The total spin of the ground state of a Heisenberg magnet on a graph of seven sites and ten bonds

Site i has spin sᵢ and spin vector Sᵢ (ħ = 1). How large can the total spin of a ground state be, and how much does a larger spin cost?
  (a) H = S₁·S₂ + S₂·S₃ + S₂·S₄ + S₂·S₅ + S₃·S₄ + S₃·S₅ + S₃·S₆ + S₄·S₅ + S₄·S₆ + S₅·S₇, with all spins 1/2
  (b) H = 2S₁·S₂ + S₂·S₃ + S₂·S₄ + S₂·S₅ + 2S₃·S₄ + S₃·S₅ + S₃·S₆ + S₄·S₅ + S₄·S₆ + 2S₅·S₇, with all spins 1/2

Bounds are rounded outwards (lower ones down, upper ones up). Percentages come from the rounded numbers as printed.

(a) First take 4a − 3b + 2c + 2d, where a = (1,2)(3,5)(4,6), b = (1,2)(3,6)(5,7), c = (2,4)(3,6)(5,7), d = (1,2)(3,4)(6,7) are products of singlets (↑↓ − ↓↑)/√2, with the free spin up. Between two of them, Sᵢ·Sⱼ is −3/4 or 3/4 times the overlap if their bonds link i to j in an odd or even number of steps, and otherwise 0. So
  ⟨a|H|a⟩ = (3/4)(−1 − 1 − 1) = −9/4
  ⟨a|b⟩ = −1/4, ⟨a|H|b⟩ = (−3/16)(−1 + 1 − 1 − 1 − 1 − 1 − 1) = 15/16
  ⟨a|c⟩ = 1/8, ⟨a|H|c⟩ = (3/32)(−1 − 1 − 1 + 1 + 1 − 1 − 1 − 1 − 1 − 1) = −9/16
  ⟨a|d⟩ = −1/4, ⟨a|H|d⟩ = (−3/16)(−1 − 1 − 1 + 1 + 1 − 1 + 1) = 3/16
  ⟨b|H|b⟩ = (3/4)(−1 − 1 − 1) = −9/4
  ⟨b|c⟩ = −1/2, ⟨b|H|c⟩ = (−3/8)(−1 − 1 − 1 − 1) = 3/2
  ⟨b|d⟩ = 1/4, ⟨b|H|d⟩ = (3/16)(−1 − 1 − 1 − 1 + 1 + 1 − 1) = −9/16
  ⟨c|H|c⟩ = (3/4)(−1 − 1 − 1) = −9/4
  ⟨c|d⟩ = −1/8, ⟨c|H|d⟩ = (−3/32)(−1 + 1 − 1 − 1 − 1 − 1 − 1 + 1 + 1 − 1) = 3/8
  ⟨d|H|d⟩ = (3/4)(−1 − 1) = −3/2
and ⟨H⟩ = [16·(−9/4) − 24·(15/16) + 16·(−9/16) + 16·(3/16) + 9·(−9/4) − 12·(3/2) − 12·(−9/16) + 4·(−9/4) + 8·(3/8) + 4·(−3/2)]/[16 − 24·(−1/4) + 16·(1/8) + 16·(−1/4) + 9 − 12·(−1/2) − 12·(1/4) + 4 + 8·(−1/8) + 4] = −36/13 ≤ −2.7692.

Over all pairs of a group with total spin S, Σ Sᵢ·Sⱼ = [S(S+1) − Σ sᵢ(sᵢ+1)]/2. Two groups of sites whose spins add up to p and q have, at total spin S, a scalar product of at least [S(S+1) − p(p+1) − q(q+1)]/2. When a block's field μ equals one of its allowed values of S, S(S+1)/2 − μS is least there. A multiplet of spin 3/2 or more has a member with Σᵢ Sᵢᶻ ≥ 3/2. On it, write H as the sum of the left sides in
  −S₁ᶻ ≥ −1/2
  −S₇ᶻ ≥ −1/2
  S₁·S₂ − (S₁ + S₂)ᶻ ≥ (2 − 2·(3/4))/2 − 1 = −3/4
  S₃·S₆ − (S₃ + S₆)ᶻ ≥ −3/4
  S₄·S₆ − (S₄ + S₆)ᶻ ≥ −3/4
  S₅·S₇ − (S₅ + S₇)ᶻ ≥ −3/4
  S₂·S₃ + S₂·S₄ + S₂·S₅ + S₃·S₄ + S₃·S₅ + S₄·S₅ − (S₂ + S₃ + S₄ + S₅)ᶻ ≥ (2 − 4·(3/4))/2 − 1 = −3/2
  2Σᵢ Sᵢᶻ ≥ 3
The shared terms add up: −1 − 1 + 2 = 0 for S₁ᶻ, S₇ᶻ, S₂ᶻ, S₃ᶻ, S₆ᶻ, S₄ᶻ, S₅ᶻ. So its energy is at least −5/2 = −2.5.

Every ground state therefore has spin 1/2, and reaching spin 3/2 costs at least −5/2 + 36/13 = 7/26 ≥ 0.2692. Numerically (uncertified) the two energies are −2.914 and −1.967, so that is 28% of the true cost.

(b) First take 5a − b, where a = (1,2)(3,4)(5,7), b = (1,7)(2,5)(3,4). So
  ⟨a|H|a⟩ = (3/4)(−2 − 2 − 2) = −9/2
  ⟨a|b⟩ = −1/2, ⟨a|H|b⟩ = (−3/8)(−2 − 1 − 2 − 2) = 21/8
  ⟨b|H|b⟩ = (3/4)(−1 − 2) = −9/4
and ⟨H⟩ = [25·(−9/2) − 10·(21/8) − 9/4]/[25 − 10·(−1/2) + 1] = −141/31 ≤ −4.5483.

If the spins of two groups of sites add up to p ≥ q, the scalar product of their spin vectors is at least −q(p + 1). A multiplet of spin 3/2 or more has a member with Σᵢ Sᵢᶻ ≥ 3/2. On it, write H as the sum of the left sides in
  (1/3)(−S₆ᶻ) ≥ −1/6
  (11/6)[S₁·S₂ − (S₁ + S₂)ᶻ] ≥ (11/6)[(2 − 2·(3/4))/2 − 1] = −11/8
  (1/3)[S₃·S₄ − (S₃ + S₄)ᶻ] ≥ (1/3)[(2 − 2·(3/4))/2 − 1] = −1/4
  (11/6)[S₅·S₇ − (S₅ + S₇)ᶻ] ≥ −11/8
  (1/6)S₂·(S₁ + S₃ + S₄) ≥ −(1/6)·(1/2)·(5/2) = −5/24
  (1/6)S₅·(S₃ + S₄ + S₇) ≥ −5/24
  (2/3)[S₂·S₃ + S₂·S₄ + S₂·S₅ + S₃·S₄ + S₃·S₅ + S₄·S₅] ≥ (2/3)(0 − 4·(3/4))/2 = −1
  (1/6)[S₂·S₃ + S₂·S₅ + S₃·S₅] ≥ (1/6)(3/4 − 3·(3/4))/2 = −1/8
  (1/6)[S₂·S₄ + S₂·S₅ + S₄·S₅] ≥ −1/8
  S₃·S₄ + S₃·S₆ + S₄·S₆ − (3/2)(S₃ + S₄ + S₆)ᶻ ≥ (15/4 − 3·(3/4))/2 − 9/4 = −3/2
  (11/6)Σᵢ Sᵢᶻ ≥ 11/4
Here −1/3 − 1·(3/2) + 11/6 = 0 for S₆ᶻ, S₃ᶻ, S₄ᶻ; 11/6 + 1/6 = 2 for S₁·S₂, S₅·S₇; −11/6 + 11/6 = 0 for S₁ᶻ, S₂ᶻ, S₅ᶻ, S₇ᶻ; 1/3 + 2/3 + 1 = 2 for S₃·S₄; 1/6 + 2/3 + 1/6 = 1 for S₂·S₃, S₂·S₄, S₃·S₅, S₄·S₅; 2/3 + 1/6 + 1/6 = 1 for S₂·S₅. So its energy is at least −43/12 ≥ −3.5834.

Every ground state therefore has spin 1/2, and reaching spin 3/2 costs at least −43/12 + 141/31 = 359/372 ≥ 0.9650. Numerically the two energies are −4.553 and −2.868, so that is 57% of the true cost.